Handy–Bessis bounds for a superconducting island with Josephson energy −cos φ − 12 cos 3φ + 20 cos 4φ

A superconducting island has H = 4n² + V in units of its charging energy e²/2C, with V = −cos φ − 12 cos 3φ + 20 cos 4φ. The phase φ has period 2π, and n = −i d/dφ counts Cooper pairs, with no cut-off. Bound the lowest level, E₀.

Bounds, including derived ones, are rounded outwards (lower ones down, upper ones up). Widths come from the printed numbers.

The lowest state has no node, so cₜ = ∫ψ cos tφ dφ are the moments of a positive measure. For a test function h, (H − E)h = R with
  R = −4h″ + (−cos φ − 12 cos 3φ + 20 cos 4φ − E)h.
At E = E₀, ∫Rψ dφ = 0. Taking h = cos tφ gives
  10cₜ₊₄ − 6cₜ₊₃ − 0.5cₜ₊₁ + [4t² − E]cₜ − 0.5cₜ₋₁ − 6cₜ₋₃ + 10cₜ₋₄ = 0
With c₀ = 1, in terms of E, c₁, c₂ and c₃,
  c₄ = 0.05E + 0.05c₁ + 0.6c₃
  c₅ = 0.05 + 0.03E − 0.37c₁ + 0.1Ec₁ + 0.65c₂ − 0.64c₃
  c₆ = 0.03 + 0.018E + 0.428c₁ + 0.06Ec₁ − 2.21c₂ + 0.1Ec₂ − 0.334c₃
  c₇ = (6180 + 133E − 7407c₁ + 360Ec₁ − 12760c₂ + 600Ec₂ − 37704c₃ + 1000Ec₃)/10000
  c₈ = (−31335 − 15526E + 250E² − 9146c₁ + 1580Ec₁ − 36655c₂ + 1800Ec₂ − 304212c₃ + 6000Ec₃)/50000

Their Toeplitz matrix must be positive. Where that fails, some h has R > 0, which the integral above forbids at E₀. At E = −6.7,
  h = 69.8 − 25.8 cos φ − 3 cos 2φ + 26 cos 3φ − 22 cos 4φ + 2 cos 5φ + cos 6φ − 2 cos 7φ + cos 8φ
  h″ = 25.8 cos φ + 12 cos 2φ − 234 cos 3φ + 352 cos 4φ − 50 cos 5φ − 36 cos 6φ + 98 cos 7φ − 64 cos 8φ
  R = 104.56 + 85.64 cos φ + 54.6 cos 2φ + 1.1 cos 3φ + 3.4 cos 4φ − 22.1 cos 5φ − 35.3 cos 6φ − 14.4 cos 7φ + 31.7 cos 8φ + 13.5 cos 9φ + 22 cos 10φ − 26 cos 11φ + 10 cos 12φ
R is positive, with minimum 1.6 at φ ≈ ±2.24. As h > 0 too, the local energy E + R/h exceeds E, and E₀ > −6.7 (Barta).
At E = −5,
  h = −50 + 60 cos φ + 13 cos 2φ − 30 cos 3φ + 20 cos 4φ − 5 cos 5φ − 2 cos 6φ + 2 cos 7φ − cos 8φ
  h″ = −60 cos φ − 52 cos 2φ + 270 cos 3φ − 320 cos 4φ + 125 cos 5φ + 72 cos 6φ − 98 cos 7φ + 64 cos 8φ
  R = 100 + 35.5 cos φ + 38 cos 2φ − 14.5 cos 3φ + 15.5 cos 4φ − 6 cos 5φ + 13.5 cos 6φ − 16.5 cos 7φ − 32 cos 8φ − 37.5 cos 9φ − 32 cos 10φ + 26 cos 11φ − 10 cos 12φ
R is positive, with minimum 2.4 at φ ≈ ±2.56. Here h changes sign at φ ≈ ±0.686. Kept only where h < 0, so that hR < 0, the test function is a trial state of energy below E, so E₀ < −5.
The table has the best bounds found as more moments are used, each with an exactly checked h. Diagonalization guides the search for E. The interval's width is relative to the first excitation energy, E₁ − E₀ ≈ 1.85.

moments up to | largest parity block | E₀ | width | seconds
harmonic 4 | 3 | [−28.78, 33.21] | 34 | 0.03
harmonic 6 | 4 | [−27.24, 14.91] | 23 | 0.03
harmonic 8 | 5 | [−11.90, 0.41] | 6.7 | 0.03
harmonic 10 | 6 | [−10.81, −0.14] | 5.8 | 0.03
harmonic 12 | 7 | [−6.45, −5.36] | 0.59 | 0.04
harmonic 14 | 8 | [−6.25, −5.61] | 0.35 | 0.05
harmonic 16 | 9 | [−5.952, −5.922] | 0.016 | 0.06
harmonic 20 | 11 | [−5.93711, −5.93665] | 2.5×10⁻⁴ | 0.09
harmonic 24 | 13 | [−5.9368804, −5.9368755] | 2.6×10⁻⁶ | 0.1
harmonic 28 | 15 | [−5.93687799, −5.93687795] | 2.2×10⁻⁸ | 0.2

Perturbation theory about the free island multiplies its lowest state by 1 + h₁ + h₂ + …, with
  h₁ = (12 cos φ + 16 cos 3φ − 15 cos 4φ)/48
  h₂ = (−5880000 cos φ + 505680 cos 2φ − 333200 cos 3φ + 117600 cos 4φ − 119952 cos 5φ + 62720 cos 6φ − 120000 cos 7φ + 55125 cos 8φ)/4515840
Its partial sums, of the terms as rounded, compare with the best bounds on E₀ as follows.

order | energy term | sum | (sum − nearer bound)/(E₁ − E₀)
0 and 1 | 0 | 0 | 3.2
2 | −5.25 | −5.250 | 0.37
3 | 65/48 ≈ 1.354 | −3.896 | 1.1
4 | ≈ −3.036 | −6.932 | −0.54
5 | ≈ 0.530 | −6.402 | −0.25
6 | ≈ −0.905 | −7.307 | −0.74

Let E* be the lowest level for V = −cos φ − 12 cos 3φ + 10 cos 4φ. With test functions h,
  R = −4h″ + (−cos φ − 12 cos 3φ + 10 cos 4φ − E)h
  5cₜ₊₄ − 6cₜ₊₃ − 0.5cₜ₊₁ + [4t² − E]cₜ − 0.5cₜ₋₁ − 6cₜ₋₃ + 5cₜ₋₄ = 0
  c₄ = 0.1E + 0.1c₁ + 1.2c₃
  c₅ = 0.1 + 0.12E − 0.68c₁ + 0.2Ec₁ + 1.3c₂ + 0.44c₃
  c₆ = 0.12 + 0.144E + 0.484c₁ + 0.24Ec₁ − 2.64c₂ + 0.2Ec₂ + 0.628c₃
At E = −6,
  h = 510 − 224 cos φ − 30 cos 2φ + 160 cos 3φ − 100 cos 4φ + 10 cos 5φ + cos 6φ
  h″ = 224 cos φ + 120 cos 2φ − 1440 cos 3φ + 1600 cos 4φ − 250 cos 5φ − 36 cos 6φ
  R = 1712 − 1105 cos φ + 511 cos 2φ − 461 cos 3φ − 641 cos 4φ + 169.5 cos 5φ − 965 cos 6φ + 1399.5 cos 7φ − 560 cos 8φ + 44 cos 9φ + 5 cos 10φ
R is positive, with minimum 9.8 at φ ≈ ±1.37. Also h > 0, so E* > −6.
Moments up to harmonic 28 put E* in [−2.86823291, −2.86823289], and E* − E₀ in [3.06864504, 3.06864510].